Closed-walk bounds for the Kitaev model on a three-coordinated tetragonal net, K = (1, 1, 1)

Spins 1/2, with their three Pauli matrices Γ, sit on an infinite three-coordinated tetragonal net. Its 3D cell has eight sites (A1 to A8), and A7(0,0,1) is A7 shifted by (0,0,1) cells. Each cell's twelve bonds form three symmetry classes:
class 1, K₁ = 1: A1–A8, A2–A3, A4–A5, A6–A7 (making dimers)
class 2, K₂ = 1: A1–A6, A2–A5, A3–A4, A7–A8 (making dimers)
class 3, K₃ = 1: A1–A2, A3–A7(0,0,1), A4–A8(0,1,1), A5–A6(−1,0,0) (making dimers)
A site uses a different Γ for each of its bonds in H = Σ K ΓᵢΓⱼ. Bound the ground-state energy per site, e, without assuming a flux sector.

Bounds are rounded outwards (lower ones down, upper ones up), and any percentage after “over” down. Gaps come from the printed bounds.

Kitaev's mapping turns H into free Majorana fermions with conserved bond signs uᵢⱼ = −uⱼᵢ = ±1. For the best signs, e = −⟨|ε|⟩/2, averaged over the eigenvalues ε of Mᵢⱼ = iKuᵢⱼ. Row sums show |ε| ≤ 3. The moments μₙ = ⟨εⁿ⟩ count closed walks, and odd loops cancel against their reverses. Let w₁ be the mean product of iu around these loops, from −1 (π flux) to 1:
w₁: A1–A6–A7–A8, two squares a cell
With ΣK² = 3 at A1,
  μ₂ = 3
  μ₄ = 15 + 2w₁
  μ₆ = 87 + 24w₁
  μ₈ = 545 + 224w₁

Cauchy–Schwarz gives e ≥ −√μ₂/2 ≥ −0.8661. An even polynomial that touches t = |ε| from above at 1 and 2 uses more:
  44 + 75t² − 12t⁴ + t⁶ − 108t = (t − 1)²(t − 2)²(11 + 6t + t²) ≥ 0.
Averaging gives 108⟨|ε|⟩ ≤ 176 for any flux. So e ≥ −22/27 > −0.8149.

For a trial sector, take u = 1 along each bond as listed, but −1 on A5–A6(−1,0,0), repeated in every cell. Then w₁ = −1, and this sector has μ₄ = 13 and μ₆ = 63. Hölder's inequality gives e ≤ −√(μ₂³/μ₄)/2 ≤ −0.7205, and polynomials under |ε| of degree 8, 12, 16, 20 and 32 give −0.7721, −0.7871, −0.7941, −0.7968 and −0.7987. An uncertified band sum is −0.7989.

Any even polynomial above |ε| on [0, 3] bounds e from below once every loop is given its worst flux. A linear program picks one of each degree, and Sturm's theorem checks it. The last two columns describe the uncertified optimum, and like the gap they use the loop relations.
degree | loop types | e ≥ | with loop relations | relative gap to −0.7987 | touches at t | w₁
2 | 0 | −0.8661 | −0.8661 | 8.4% | 1.7 | –
4 | 1 | −0.8374 | −0.8374 | 4.8% | 1.5, 3.0 | −1
6 | 1 | −0.8091 | −0.8091 | 1.3% | 1.0, 2.2 | −1
8 | 1 | −0.8063 | −0.8063 | 0.95% | 0.9, 2.2, 3.0 | −1
10 | 2 | −0.8015 | −0.8015 | 0.35% | 0.7, 1.7, 2.3 | −1
12 | 2 | −0.8009 | −0.8009 | 0.28% | 0.7, 1.7, 2.3, 3.0 | −1
14 | 7 | −0.8007 | −0.7997 | 0.13% | 0.6, 1.4, 2.1, 2.4 | −0.99
16 | 20 | −0.8007 | −0.7995 | 0.10% | 0.6, 1.4, 2.0, 2.4, 3.0 | −1
18 | 42 | −0.8007 | −0.7993 | 0.075% | 0.6, 1.3, 1.9, 2.3, 2.4 | −1.00
20 | 78 | −0.8007 | −0.7992 | 0.063% | 0.6, 1.2, 1.7, 2.1, 2.4, 3.0 | −1
The 2976 loop relations at degree 20 are among the linear inequalities that follow when two loops' signs fix that of a third.

The best lower bound is the table's entry for degree 20 with loop relations, from a separate polynomial that isn't printed. So −0.7992 ≤ e ≤ −0.7987. At degree 20 with the loop relations, w₁ ≥ −0.97 would force e ≥ −0.7984, so over 98% of those squares have π flux.